Raising a lower bound one Pauli string at a time: 6 electrons in 4 orbitals of sulfine with its H4–C–S–O dihedral at 180°

Sulfine (CH₂OS, SMILES C=S=O), with its H4–C–S–O dihedral at 180°. Bond lengths in Å: C–S 1.63; S–O 1.46. We keep 6 electrons in 4 atom-centred combinations of RHF/6-31G orbitals, and freeze the other 26. They are 1 = sp(S), 2 = p(O), 3 = p(C), 4 = p(S).

With 3 up and 3 down electrons there are 16 determinants, which fit in 4 qubits. Qubits 1 and 2 say which orbital has no up electron, as 00, 10, 01 or 11 for orbitals 1 to 4, and qubits 3 and 4 say which has no down electron. In Pauli strings, with rounded coefficients in millihartree and without its constant or any very small terms, H is defined as the average of this sum and its image under the exchange of qubits 1 ↔ 3 and 2 ↔ 4:
−114 X1 − 13 Z1 + 129 X2 + 308 Z2 + 17 X1X2 + 114 X1Z2 + 17 Y1Y2 − 129 Z1X2 + 209 Z1Z2 + 2 X1Z3 + 71 Z1Z3 − 102 Z1Z4 + 70 Z2Z4 − 2 X1X2X3 − 2 X1Z2X3 − 2 X1Z2Z3 + 38 Z1Z2Z3 + 3 X1X2X4 − 2 Y1Y2X4 + 3 Z1Z2Z4 + 21 X1X2X3X4 − 41 Y1Y2X3X4 + 2 X1X2Z3X4 + 5 X1X2Z3Z4 + 2 Y1Y2X3Z4 + 21 Y1Y2Y3Y4 − 3 Y1Y2Z3X4 + 5 Y1Y2Z3Z4 + 101 Z1Z2Z3Z4

E₀ is the lowest eigenvalue of this H. Its energy is linear in the moments, the expectation values of Pauli strings. As H is real, we can take the state to be real, so that strings with an odd number of Y's have moment zero. We also average the state over the exchange, so that a string and its image have the same moment. Minimizing ⟨H⟩ over all values of the moments that meet a chosen set of necessary conditions is a semidefinite program, and gives a lower bound (the moment or sum-of-squares hierarchy, or bootstrap).

The conditions that we impose are:
- Box bounds: every moment is within ±1.
- The square O†O has ⟨O†O⟩ ≥ 0 for every real combination O of the operators in a chosen basis, so that their moment matrix ⟨A†B⟩ is positive semidefinite. The basis can hold 1 and any string, times i if it has an odd number of Y's. Products follow from X² = Y² = Z² = 1, XY = iZ, YZ = iX and ZX = iY. A moment enters the program when it first appears in H or in a condition, so a larger basis can bring new unknowns. So we test a candidate on the known part of its matrix, leaving out the operators whose products with it are new moments.

This H is small enough to diagonalize, so we do that first. To make a trial state, we take the main kets of the exact lowest state, and optimize and round their amplitudes. This trial state, which we don't normalize, gives an upper bound. Its kets give the qubits in order, with Z = 1 on 0 and Z = −1 on 1.
ψ = 100|1101⟩ + 100|0111⟩ − 71|0110⟩ − 71|1001⟩ + 63|0101⟩ + 53|1111⟩ − 36|1110⟩ − 36|1011⟩ + 10|1010⟩ − 4|0000⟩
Its energy is U ≈ −599.840. By the gap we mean U minus the lower bound, and by a gain or loss a rise or fall of the lower bound. We also use E₀ to judge our progress and decide when to stop.

We start with these operators in the basis:
Basis: 1, X1, iY1, Z1, X2, iY2, Z2, X3, iY3, Z3, X4, iY4, Z4
The bound is then −935.

At each step we look for single operators or small groups that would rule out the current minimizer, and shortlist them, mainly by cheap estimates that use ψ. We try each candidate by solving again, and keep the one that raises the bound most per operator. Those that we show or work through are picked afterwards: the winner, and a sample that favours large gains and violations. Choices are made before rounding, and ties or very near ties are broken arbitrarily. Gains, losses and computed bounds follow from the rounded gaps, so a very small gain or loss shows as zero. Moments, matrix entries, weights and other diagnostics are each rounded from unrounded values, so they can disagree in the last digits, or show as zero when small. Numbers are computed in floating point unless they are called proved. Proved bounds are rounded outwards, and the windows between them come from the printed numbers. By the minimizer we mean the optimal moments, taken near their analytic centre if they aren't unique.

The dual solution is a certificate: it writes ⟨H⟩ as the bound plus nonnegative terms, such as weighted squares. A term's slack is its value in ψ, so the slacks add up to the gap and show where the bound, or ψ, falls short. In a tight certificate, an operator's square can therefore have a large weight only if the operator nearly annihilates ψ. A certificate's split into squares isn't unique, so squares that we quote in different places can come from different splits.

Step 1. The gap is 335. We try 50 candidates, and show 8.
(a) The minimizer has ⟨Z1Z2Z3⟩ = −1 (0.34 in ψ), ⟨Z1Z2Z3Z4⟩ = −1 (−0.14 in ψ), ⟨Z2Z4⟩ = −0.42 (0.36 in ψ), ⟨Z2⟩ = −0.50 and ⟨Z1Z3⟩ = −0.83. For O = Z1Z2Z3 + 0.8 Z4 + 0.7 Z2 + 0.8,
⟨O†O⟩ = 2.77 + 1.6⟨Z1Z2Z3Z4⟩ + 1.4⟨Z1Z3⟩ + 1.6⟨Z1Z2Z3⟩ + 1.12⟨Z2Z4⟩ + 2.4⟨Z2⟩ = 2.77 − 1.60 − 1.16 − 1.60 − 0.47 − 1.20 = −3.26, against 1.1 in ψ.
Adding Z1Z2Z3 would bring in the new moments ⟨Z1X2Z3⟩, ⟨Z1Z2X3⟩ and ⟨Z1X2Z3Z4⟩, and constrain ⟨Z1Z2Z3Z4⟩, ⟨Z1Z2Z3⟩ and ⟨X1Z2Z3⟩, whose box-bound terms have slack 87 + 51 + 2 = 140. It gains 173.
(b) For O = Z1Z3Z4 + 0.8 Z2 + 0.8,
⟨O†O⟩ = 2.28 + 1.6⟨Z1Z2Z3Z4⟩ + 1.6⟨Z1Z2Z3⟩ + 1.28⟨Z2⟩ = 2.28 − 1.60 − 1.60 − 0.64 = −1.56, against 1.7 in ψ.
Adding Z1Z3Z4 would bring in the new moments ⟨Z1X2Z3⟩, ⟨Z1Z2X3⟩ and ⟨Z1X2Z3Z4⟩, and constrain ⟨Z1Z2Z3Z4⟩, ⟨Z1Z2Z3⟩ and ⟨X1Z2Z3⟩, whose box-bound terms have slack 87 + 51 + 2 = 140. It gains 173.
Gains from other candidates: Z1Z3 → 56; Z2Z3 → 73; X2X3X4 → 31; Z2Z3Z4 → 124; X1X2X3X4 → 18; iX1Y2Y3Y4 → 52.
We keep Z1Z2Z3. The new certificate has Z1Z2Z3 in the square of Z4 + 0.61 Z1Z2Z3 + 0.48 Z3 + 0.45 Z2 + …, with weight 82.

Step 2. The gap is 162.1. We try 50 candidates, and show 9.
(a) The minimizer has ⟨X1X2X3X4⟩ = −1 (0.28 in ψ; coefficient 21 in ⟨H⟩, counting every term with this moment), ⟨Y1Y2Y3Y4⟩ = −1 (0.28 in ψ; coefficient 21 in ⟨H⟩), ⟨Y1Y2X3X4⟩ = 1 (0.30 in ψ; coefficient −41 in ⟨H⟩), ⟨Z1Z2⟩ = −0.44 and ⟨Z1Z2Z3Z4⟩ = −0.19. For O = iX1X2X3Y4 + 0.8 Z3 + 0.7 Z4 + 0.7 Z1Z2Z3,
⟨O†O⟩ = 2.62 − 1.6⟨Y1Y2X3X4⟩ + 1.4⟨X1X2X3X4⟩ + 1.4⟨Y1Y2Y3Y4⟩ + 2.24⟨Z1Z2⟩ + 0.98⟨Z1Z2Z3Z4⟩ = 2.62 − 1.60 − 1.40 − 1.40 − 0.99 − 0.19 = −2.96, against 2.1 in ψ.
Adding iX1X2X3Y4 would bring in the new moments ⟨X1X2X3Z4⟩, ⟨X1Y2X3Y4⟩ and ⟨X1Y2Y3X4⟩, and constrain ⟨Y1Y2X3X4⟩, ⟨X1X2X3X4⟩, ⟨Y1Y2Y3Y4⟩ and ⟨X1X2X3⟩, whose box-bound terms have slack 29 + 27 + 27 + 3 = 86. It gains 75.1.
(b) The minimizer has ⟨Y1Y2Z3Z4⟩ = −1 (0.08 in ψ; coefficient 5 in ⟨H⟩) and ⟨Y1Y2⟩ = −0.48. For O = Y1Y2Z3X4 − 0.8 iY3 − 0.8 iY4,
⟨O†O⟩ = 2.28 − 1.6⟨Y1Y2X3X4⟩ + 1.6⟨Y1Y2Z3Z4⟩ + 1.28⟨Y1Y2⟩ = 2.28 − 1.60 − 1.60 − 0.61 = −1.53, against 1.4 in ψ.
Adding Y1Y2Z3X4 would bring in the new moment ⟨Y1Y2Z3⟩, and constrain ⟨Y1Y2X3X4⟩, ⟨Y1Y2Z3Z4⟩, ⟨X1X2X4⟩, ⟨Y1Y2Z3X4⟩ and ⟨Y1Y2X4⟩, whose box-bound terms have slack 29 + 5 + 3 + 3 + 2 = 42. It gains 19.9.
Gains from other candidates: X1X3 → 4.4; Z2Z4 → 13.1; Z1Z3X4 → 5.2; iY2Z3Z4 → 8.9; iX1Y2Z3Z4 → 10.2; Z1X2Y3Y4 → 15.9; iZ1Z2X3Y4 → 9.4.
We keep iX1X2X3Y4.

In tables, O combines the new operators, and perhaps some already in the basis, so that its square has a negative average at the minimizer.

Step 3. The gap is 87.0. We try 50 candidates, and show 10.
Terms with most slack, taking at most one from each block: the square of Z4 + 0.61 Z3 + 0.57 Z1Z2Z3 + 0.49 X3 + … with weight 89 has 33.
The off-diagonal moments that lower the minimizer's energy most, relative to ψ, are ⟨Y1Y2X3X4⟩ = 0.58 (0.30 in ψ; coefficient −41 in ⟨H⟩), ⟨X1X2Z3Z4⟩ = −1 (0.08 in ψ; coefficient 5 in ⟨H⟩) and ⟨Y1Y2Z3Z4⟩ = −1 (0.08 in ψ; coefficient 5 in ⟨H⟩).
The minimizer has ⟨Z1Z2Z4⟩ = −1 (0.09 in ψ) and ⟨Z1Z3⟩ = −0.58. For O = Z1Z4 + 0.9 Z2 + 0.9 Z1Z2Z3,
⟨O†O⟩ = 2.62 + 3.6⟨Z1Z2Z4⟩ + 1.62⟨Z1Z3⟩ = 2.62 − 3.60 − 0.94 = −1.92, against 2.1 in ψ.
Adding Z1Z4 would bring in the new moment ⟨Z1X2Z4⟩. It gains 21.3.
Other candidates:
add | O | ⟨O†O⟩ | in ψ | gain
Z2Z3 | Z2Z3 + 0.9 Z4 + 0.7 Z3 | −1.0 | 1.2 | 23.4
Z2Z4 | Z2Z4 + 0.9 Z1 + 0.9 Z3 | −1.9 | 2.1 | 14.2
iX3Y4, X1X2X3Z4 | X1X2X3Z4 − 0.6 X2 − 0.6 iY3 + 0.6 iX3Y4 | −1.5 | 3.2 | 20.5
X1X2Z4 | X1X2Z4 + 0.7 Z3 + 0.7 iY4 + 0.6 Z4 | −1.5 | 1.5 | 13.6
Y1Y2Z4 | Y1Y2Z4 + 0.8 X3 + 0.7 Z3 + 0.7 Z4 | −2.2 | 1.8 | 14.4
iY1X2Z3Z4 | Z2 − iY1X2Z3Z4 + 0.8 X1 | −1.2 | 1.2 | 13.1
iY1Y2Y3X4 | iY1Y2Y3X4 + 0.7 X3 − 0.7 iY3 | −0.81 | 1.9 | 5.5
Y1Y2Z3X4 | Y1Y2Z3X4 − 0.8 Z3 − 0.8 Z1Z2Z3 | −1.5 | 1.8 | 12.9
iZ1Y2Z3Z4 | X1 + iZ1Y2Z3Z4 + 0.8 Z2 | −1.2 | 1.2 | 8.4
We keep Z2Z3. The new certificate has Z2Z3 in the square of Z3 − 0.65 iY3 + 0.38 Z2Z3 − 0.43 + …, with weight 78.

Step 4. The gap is 63.6. We try 51 candidates, and show 13.
Terms with most slack: the square of Z4 + 0.71 Z1Z2Z3 + 0.48 Z3 + 0.41 Z2 + … with weight 73 has 22; 5.0(1 + ⟨X1X2Z3Z4⟩) has 5.
(a) The minimizer has ⟨X1X2Z3Z4⟩ = −1 (0.08 in ψ; coefficient 5 in ⟨H⟩), ⟨Y1Y2X3Z4⟩ = −1 (0.47 in ψ; coefficient 2 in ⟨H⟩) and ⟨Y1Y2Y3Y4⟩ = −0.33. For O = Y1Y2Z4 − 0.7 Z1Z2Z3 − 0.7 iX1X2X3Y4 + 0.5 X3,
⟨O†O⟩ = 2.23 + 2.8⟨X1X2Z3Z4⟩ + ⟨Y1Y2X3Z4⟩ + 0.98⟨Y1Y2Y3Y4⟩ = 2.23 − 2.80 − 1.00 − 0.32 = −1.89, against 3.2 in ψ.
Adding Y1Y2Z4 would bring in the new moment ⟨Y1Y2Z4⟩, and constrain ⟨X1X2Z3Z4⟩, ⟨Y1Y2Z3Z4⟩, ⟨Y1Y2X3Z4⟩ and ⟨Y1Y2X4⟩, whose box-bound terms have slack 5 + 5 + 3 + 2 = 15. It gains 13.6.
(b) The minimizer has ⟨X1X2X4⟩ = −1 (0.16 in ψ; coefficient 3 in ⟨H⟩), ⟨X1X2Z3X4⟩ = −1 (−0.20 in ψ; coefficient 2 in ⟨H⟩) and ⟨Z1⟩ = −0.06. For O = Z1X2X3X4 + 0.7 Z1 + 0.7,
⟨O†O⟩ = 1.98 + 1.4⟨X1X2X4⟩ + 1.4⟨X1X2Z3X4⟩ + 0.98⟨Z1⟩ = 1.98 − 1.40 − 1.40 − 0.06 = −0.88, against 1.9 in ψ.
Adding Z1X2X3X4 would bring in 7 new moments, and constrain ⟨X1X2Z3Z4⟩, ⟨X1X2X4⟩ and ⟨X1X2Z3X4⟩, whose box-bound terms have slack 5 + 3 + 2 = 10. It gains 6.8.
Gains from other candidates: Z1X2 and iY2X3X4 → 13.9; X1X3 → 5.7; Z1Z2X3 → 10.0; iZ1Z2Y4 → 5.1; iY1Z3Z4 → 6.0; Z2Z3Z4 → 16.9; iY1X2Z3Z4 → 13.0; Y1Y2Z3X4 → 12.1; Z1X2Y3Y4 → 7.4; iZ1Z2X3Y4 → 10.1; iZ1Z2Z3Y4 → 14.5.
We keep Z2Z3Z4.

Step 5. The gap is 46.7. We try 50 candidates, and show 8.
Terms with most slack: the square of Z3 − 0.44 iY3 + 0.42 X3 + 0.41 Z4 + … with weight 71 has 10; 5.0(1 + ⟨X1X2Z3Z4⟩) has 5.
(a) The minimizer has ⟨X1X2Z3Z4⟩ = −1 (0.08 in ψ; coefficient 5 in ⟨H⟩) and ⟨Y1Y2Y3Y4⟩ = −0.51. For O = Y1Y2Z4 − 0.8 Z1Z2Z3 − 0.8 iX1X2X3Y4,
⟨O†O⟩ = 2.28 + 3.2⟨X1X2Z3Z4⟩ + 1.28⟨Y1Y2Y3Y4⟩ = 2.28 − 3.20 − 0.65 = −1.57, against 2.9 in ψ.
Adding Y1Y2Z4 would bring in the new moment ⟨Y1Y2Z4⟩, and constrain ⟨X1X2Z3Z4⟩, ⟨Y1Y2Z3Z4⟩, ⟨Y1Y2X3Z4⟩ and ⟨Y1Y2X4⟩, whose box-bound terms have slack 5.4 + 5.4 + 2.9 + 1.6 = 15.3. It gains 14.2.
(b) The minimizer has ⟨X1X2X4⟩ = −1 (0.16 in ψ; coefficient 3 in ⟨H⟩), ⟨X2⟩ = −0.47, ⟨X1X2⟩ = −0.49 and ⟨Z1Z2⟩ = −0.35. For O = X1X2Z4 + 0.7 Z3 + 0.7 iY4 + 0.6 Z4,
⟨O†O⟩ = 2.34 + 1.4⟨X1X2Z3Z4⟩ + 1.4⟨X1X2X4⟩ + 1.2⟨X1X2⟩ + 0.84⟨Z1Z2⟩ + 0.84⟨X2⟩ = 2.34 − 1.40 − 1.40 − 0.59 − 0.29 − 0.39 = −1.73, against 1.5 in ψ.
Adding X1X2Z4 would bring in the new moment ⟨X1X2Z4⟩, and constrain ⟨X1X2Z3Z4⟩, ⟨Y1Y2Z3Z4⟩ and ⟨X1X2X4⟩, whose box-bound terms have slack 5.4 + 5.4 + 3.5 = 14.3. It gains 16.3.
Gains from other candidates: X1X3 → 7.3; iX1Y2X4 → 6.7; X1Z3Z4 → 10.2; Z1Y3Y4 → 13.1; Z2Y3Y4 → 11.0; iZ1Z2X3Y4 → 15.0.
We keep X1X2Z4.

Step 6. The gap is 30.4. We try 50 candidates, and show 12.
Terms with most slack: the square of Z3 + 0.58 Z2Z3 + 0.46 X3 + 0.45 Z1Z2Z3 + … with weight 61 has 9; 3.0(1 − ⟨Y1Y2Z3X4⟩) has 3.5; 2.0(1 − ⟨X1Z2X3⟩) has 3.4.
(a) The minimizer has ⟨Y1Y2Z3X4⟩ = 1 (−0.16 in ψ; coefficient −3 in ⟨H⟩), ⟨X1X2Z3X4⟩ = −1 (−0.20 in ψ; coefficient 2 in ⟨H⟩) and ⟨Z1Z2⟩ = −0.32. For O = Y1Y2X4 − 0.8 Z3 − 0.8 Z1Z2Z3,
⟨O†O⟩ = 2.28 − 1.6⟨Y1Y2Z3X4⟩ + 1.6⟨X1X2Z3X4⟩ + 1.28⟨Z1Z2⟩ = 2.28 − 1.60 − 1.60 − 0.41 = −1.33, against 1.8 in ψ.
Adding Y1Y2X4 would bring in the new moments ⟨Y1Y2Z4⟩ and ⟨Y1X2Z3Y4⟩, and constrain ⟨Y1Y2Z3X4⟩, ⟨Y1Y2X4⟩ and ⟨X1X2Z3X4⟩, whose box-bound terms have slack 3.5 + 1.6 + 1.6 = 6.7. It gains 6.4.
(b) The minimizer has ⟨Y1Y2X3Z4⟩ = −1 (0.47 in ψ; coefficient 2 in ⟨H⟩), ⟨X1Z2⟩ = −0.68 and ⟨Y1Y2⟩ = −0.47. For O = X3 + 0.9 Y1Y2Z4 + 0.8 Z4,
⟨O†O⟩ = 2.45 + 1.8⟨Y1Y2X3Z4⟩ + 1.6⟨X1Z2⟩ + 1.44⟨Y1Y2⟩ = 2.45 − 1.80 − 1.09 − 0.68 = −1.12, against 1.5 in ψ.
Adding Y1Y2Z4 would bring in the new moment ⟨Y1Y2Z4⟩, and constrain ⟨Y1Y2X3Z4⟩ and ⟨Y1Y2X4⟩, whose box-bound terms have slack 2.9 + 1.6 = 4.5. It gains 8.8.
Gains from other candidates: X1Z2 → 3.9; X1X3 → 6.0; X1X3, iY1X2X4 and iZ1Y2X3X4 → 12.4; X3Z4 → 4.2; iX1Z2Y3 → 6.0; X1Z2Z3 → 4.6; Z2X3X4 → 4.0; iY1X2Y3Y4 → 6.0; iY1X2Z3X4 → 6.4; Z1X2Y3Y4 → 3.8.
We keep Y1Y2Z4.

Step 7. The gap is 21.61. We try 50 candidates, and show 9.
Terms with most slack: the square of Z3 + 0.46 Z2Z3 − 0.39 iY3 + 0.35 Z4 + … with weight 79 has 7; 3.0(1 − ⟨Y1Y2Z3X4⟩) has 3.5.
Off the diagonal, the energy is lowered most by ⟨Y1Y2Y3Y4⟩ = −0.08 (0.28 in ψ; coefficient 21 in ⟨H⟩), ⟨Z1X2⟩ = 0.506 (0.474 in ψ; coefficient −129 in ⟨H⟩), ⟨Y1Y2Z3X4⟩ = 1 (−0.16 in ψ; coefficient −3 in ⟨H⟩) and ⟨X1Z2X3⟩ = 1 (−0.68 in ψ; coefficient −2 in ⟨H⟩).
add | O | ⟨O†O⟩ | in ψ | gain
iZ1Y2, X1Z3X4 | X1Z3X4 + 0.8 X2 − 0.8 iZ1Y2 | −1.3 | 1.8 | 6.15
X1X3 | X1X3 − 0.7 Z2 − 0.7 Z4 − 0.8 | −2.4 | 2.3 | 3.71
iZ3Y4 | iZ3Y4 + 0.8 X1X2Z4 − 0.8 Y1Y2Z4 | −1.3 | 1.8 | 5.86
X1Z2X3 | X1Z2X3 + 0.9 X3 − 1 | −1.7 | 1.6 | 4.32
iX1Z2Y3 | iX1Z2Y3 − 0.8 Z2Z3 − 0.7 Z3 − 0.7 Z2Z3Z4 | −2.4 | 2.3 | 4.13
X1X3X4 | iY4 + X1X3X4 − 0.8 X4 | −1.4 | 1.8 | 5.07
Z1X3Z4 | iY1 − Z1X3Z4 − 0.9 Z1 | −1.7 | 1.6 | 6.06
iX1Z2X3Y4 | iX1Z2X3Y4 − 0.8 iY4 + 0.8 Y1Y2Z4 | −1.2 | 2.8 | 5.75
iY1X2Z3X4 | iY1X2Z3X4 + 0.8 Z1 + 0.8 Z2 | −1.3 | 1.8 | 5.24
We keep Z1X3Z4. To see why Z1X3Z4 and Z1 go together, note that Z1X3Z4|0101⟩ = −Z1|0111⟩. These kets have amplitudes 63 and 100 in ψ, so they cancel in Z1X3Z4 + 0.63 Z1. Its square averages to 0.50 in ψ, against 1.0 for Z1X3Z4 alone. The new certificate has Z1X3Z4 in the square of Z4 + 0.73 X3 − 0.63 Z1 − 0.45 Z1X3Z4 + …, with weight 22.

Step 8. The gap is 15.55. We try 50 candidates, and show 10.
Terms with most slack: the square of Z3 + 0.51 Z2Z3 − 0.32 iY3 + 0.31 Z4 + … with weight 101 has 5.8; 3.0(1 − ⟨Y1Y2Z3X4⟩) has 3.5; 2.0(1 + ⟨X1X2Z3X4⟩) has 1.6.
Off the diagonal, the energy is lowered most by ⟨Y1Y2Y3Y4⟩ = −0.07 (0.28 in ψ; coefficient 21 in ⟨H⟩), ⟨Z1X2⟩ = 0.507 (0.474 in ψ; coefficient −129 in ⟨H⟩) and ⟨Y1Y2Z3X4⟩ = 1 (−0.16 in ψ; coefficient −3 in ⟨H⟩).
add | O | ⟨O†O⟩ | in ψ | gain
iZ3Y4 | iZ3Y4 + 0.8 X1X2Z4 − 0.8 Y1Y2Z4 | −1.3 | 1.8 | 5.88
X1X2X4 | X1X2X4 + 0.8 Z3 + 0.8 Z1Z2Z3 | −1.3 | 1.8 | 4.39
Y1Y2X4 | Y1Y2X4 − 0.8 Z3 − 0.8 Z1Z2Z3 | −1.3 | 1.8 | 5.72
X2X3X4 | Z1 + 0.8 X2X3X4 + 0.6 Z1X3Z4 | −0.46 | 0.82 | 1.69
X2Z3X4 | X2Z3X4 + 0.7 X1 − 0.7 Z1X3Z4 | −0.82 | 1.9 | 5.65
iX1Y2Z3X4 | iX1Y2Z3X4 + 0.8 Z1 + 0.8 Z2 | −1.3 | 1.8 | 5.26
iY1X2Y3Y4 | iY1X2Y3Y4 + 0.7 X1 + 0.7 Z1X3Z4 | −0.82 | 1.9 | 5.27
iY1X2Z3X4 | iY1X2Z3X4 + 0.8 Z1 + 0.8 Z2 | −1.3 | 1.8 | 5.33
Y1Y2Z3Z4 | iY4 − Y1Y2Z3Z4 + 0.7 iY3 | −0.91 | 1.5 | 3.90
iZ1X2Y3X4 | iZ1X2Y3X4 + 0.8 Z3 + 0.8 Z4 | −1.3 | 1.8 | 5.06
We keep iZ3Y4.

Step 9. The gap is 9.67. We try 50 candidates, and show 7.
Terms with most slack: the square of Z3 + 0.54 Z2Z3 − 0.37 iY3 + 0.36 X3 + … with weight 77 has 5.2.
The minimizer has ⟨Z2Z4⟩ = 0.286 (0.36 in ψ) and ⟨Z2⟩ = −0.664. For O = Z3 + Z2Z3 + Z3Z4 + Z2Z3Z4,
⟨O†O⟩ = 4 + 8⟨Z2⟩ + 4⟨Z2Z4⟩ = 4.000 − 5.312 + 1.144 = −0.168, against 0.047 in ψ.
Adding Z3Z4 would bring in the new moment ⟨Y1Y2Z3⟩. It gains 5.36.
Gains from other candidates: Z1Z3 → 3.02; iY3X4 → 1.62; iY1Z2Z3 → 1.25; Y1X2Y3X4 → 1.88; iY1Y2Y3X4 → 3.15; iY1Y2Y3Z4 → 2.35.
We keep Z3Z4.

Step 10. The gap is 4.31. We try 50 candidates, and show 5.
Terms with most slack: the square of Z3 + 0.55 Z4 + 0.54 Z1Z2Z3 + 0.45 Z2Z3 + … with weight 60 has 2.9.
add | O | ⟨O†O⟩ | in ψ | gain
Y1X3Y4 | iX1X2X3Y4 + 0.9 Z1Z2Z3 − 0.9 Y1X3Y4 + 0.7 X4 + 0.7 Z2Z3 + 0.6 Z3 | −0.18 | 0.51 | 1.87
iY1X2Y3Y4 | iY2 − 0.9 X2 + 0.9 Z2 + 0.8 Z1 + 0.3 X1 − 0.3 iY1X2Y3Y4 | −0.060 | 0.11 | 1.75
iY1Y2Y3X4 | Z4 − 0.8 iZ3Y4 − 0.6 iY1Y2Y3X4 + 0.5 X4 + 0.4 Y1Y2Z4 + 0.7 | −0.28 | 0.26 | 2.73
Y1Y2Y3Y4 | Z3Z4 + 0.9 Z3 + 0.9 Z4 + 0.3 Y1Y2Y3Y4 + 0.9 | −0.077 | 0.076 | 2.51
iY1Y2Y3Z4 | X4 − 0.9 Z3 − 0.9 iY4 − 0.6 Z4 + 0.5 iY1Y2Y3Z4 | −0.21 | 0.20 | 1.70
We keep iY1Y2Y3X4. The new certificate has iY1Y2Y3X4 in the square of Z3 + Z4 − 0.32 iY1Y2Y3X4 + 0.91 + …, with weight 23, and its cross terms with iY1Y2Y3X4 supply 15 of the coefficient 21 of ⟨Y1Y2Y3Y4⟩ in ⟨H⟩.

Step 11. The gap is 1.581. We try 51 candidates, and show 3.
Terms with most slack: the square of Z4 − 0.6 Z1 + 0.41 Z3 + 0.4 + … with weight 45 has 0.63.
Off the diagonal, the energy is lowered most by ⟨Y1Y2Y3Y4⟩ = 0.23 (0.28 in ψ; coefficient 21 in ⟨H⟩), ⟨X1X2X3X4⟩ = 0.242 (0.276 in ψ; coefficient 21 in ⟨H⟩), ⟨X2⟩ = −0.478 (−0.474 in ψ; coefficient 129 in ⟨H⟩) and ⟨X1⟩ = 0.720 (0.716 in ψ; coefficient −114 in ⟨H⟩).
add | O | ⟨O†O⟩ | in ψ | gain
iY1X2 | X1 − 0.9 X3 + 0.8 iY1X2 − 0.6 iZ3Y4 + 0.23 iY1 + 0.2 iY3 | −0.025 | 0.15 | 0.495
Z1Z3 | (no short one found with round coefficients and a sizeable violation) | – | – | 0.797
Z1Y2Y3X4 | iY1 − iY1Y2Y3X4 − 0.9 Z1 + 0.9 Z1Y2Y3X4 − 0.4 iZ3Y4 − 0.4 X1X2Z4 | −0.19 | 0.11 | 0.417
We keep Z1Z3. The new certificate has Z1Z3 in the square of Z4 + 0.87 Z1Z3 − 0.64 Z1 + 1.02 + …, with weight 24.

Step 12. The gap is 0.784. We try 51 candidates, and show 5.
Terms with most slack: the square of Z1 − 0.95 iY1 − 0.58 X2 + 0.56 iY4 + … with weight 11 has 0.28.
Off the diagonal, the energy is lowered most by ⟨Y1Y2Y3Y4⟩ = 0.24 (0.28 in ψ; coefficient 21 in ⟨H⟩), ⟨X1X2X3X4⟩ = 0.260 (0.276 in ψ; coefficient 21 in ⟨H⟩) and ⟨X1⟩ = 0.7178 (0.7155 in ψ; coefficient −114 in ⟨H⟩).
add | O | ⟨O†O⟩ | in ψ | gain
iY1X2 | X1 + 0.9 iY3 + 0.8 iY1X2 + 0.8 Z3Z4 − 0.7 X3 | −0.054 | 0.15 | 0.374
Z1Z2 | Z1Z2 + 0.6 iY1 + 0.5 Z2Z3 + 0.5 Y1Y2Z4 − 0.34 iY1Y2Y3X4 − 0.2 iY2 | −0.019 | 0.069 | 0.480
Y1Y3 | X2 − 0.7 iY2 + 0.6 X1 + 0.6 Y1Y3 + 0.4 Z1X3Z4 + 0.3 X4 | −0.044 | 0.14 | 0.075
X3X4 | (no short one found with round coefficients and a sizeable violation) | – | – | 0.514
Y1Y3X4, Z1X2Y3Y4 | Z1X2Y3Y4 − 0.9 X2 − 0.9 X1X2Z4 − 0.9 iY1Y2Y3X4 + 0.7 Y1Y3X4 + 0.6 Y1Y2Z4 | −0.33 | 0.22 | 0.214
We keep X3X4.

Step 13. The gap is 0.270. We try 50 candidates, and show 1.
Terms with most slack: the square of Z4 − 0.94 Z1 − 0.92 Z2Z3Z4 + 0.84 X3 + … with weight 12 has 0.13.
add | O | ⟨O†O⟩ | in ψ | gain
Z1Y3Y4 | (no short one found with round coefficients and a sizeable violation) | – | – | 0.194
We keep Z1Y3Y4.

With 13 operators added, the bound is −599.916 and the gap is 0.076. We stop here, because little is left to gain in this way.

Putting every allowed operator into the basis would leave a gap of 0.011.

To see which of the first 12 choices still matter, we take each out of the final basis in turn:
operators | gain when added | loss if removed now
Z1Z2Z3 | 173 | 0.878
iX1X2X3Y4 | 75.1 | 3.63
Z2Z3 | 23.4 | 2.009
Z2Z3Z4 | 16.9 | 2.851
X1X2Z4 | 16.3 | 1.912
Y1Y2Z4 | 8.8 | 1.152
Z1X3Z4 | 6.06 | 3.70
iZ3Y4 | 5.88 | 2.537
Z3Z4 | 5.36 | 2.086
iY1Y2Y3X4 | 2.73 | 1.457
Z1Z3 | 0.797 | 0.781
X3X4 | 0.514 | 0.187

The sum-of-squares certificate for the conditions that we chose, rounded to rational numbers and verified in exact arithmetic, proves E₀ ≥ −599.917. These are some of its main squares:
weight | operator | slack
78 | Z3 + 0.54 Z2Z3 + 0.52 Z4 + 0.33 Z3Z4 + … | 0.016
62 | Z3Z4 − 0.78 Z4 − 0.65 iY4 − 0.49 X3 + … | 0.015
28 | Z1Z3 + 0.86 iY3 + 0.65 Z1Z2Z3 + 1.02 + … | 0.008
20 | X3X4 − 0.7 iY4 − 0.55 Z4 + 0.5 Z1Y3Y4 + … | 0.008
12 | Z2Z3Z4 − 0.7 iZ3Y4 + 0.49 Z1 + 0.67 + … | 0.012
7.3 | Z1 + 0.74 Z2 + 0.72 X1 − 0.7 X3 + … | 0.011
Note that Z4|0101⟩ = −X3|0111⟩. These kets have amplitudes 63 and 100 in ψ, so they cancel in Z4 + 0.63 X3. Its square averages to 0.50 in ψ, against 1.0 for Z4 alone.
Note that X3X4|0101⟩ = iY4|0111⟩. These kets have amplitudes 63 and 100 in ψ, so they cancel in X3X4 − 0.63 iY4. Its square averages to 0.50 in ψ, against 1.0 for X3X4 alone.
Note that Z2|0101⟩ = −X1|1101⟩. These kets have amplitudes 63 and 100 in ψ, so they cancel in Z2 + 0.63 X1. Its square averages to 0.50 in ψ, against 1.0 for Z2 alone.

With the trial state, we have proved −599.917 ≤ E₀ ≤ −599.839, a window of 0.078. Our earlier diagonalization gave E₀ ≈ −599.850, so the lower bound is off by 0.067 and the upper by 0.011.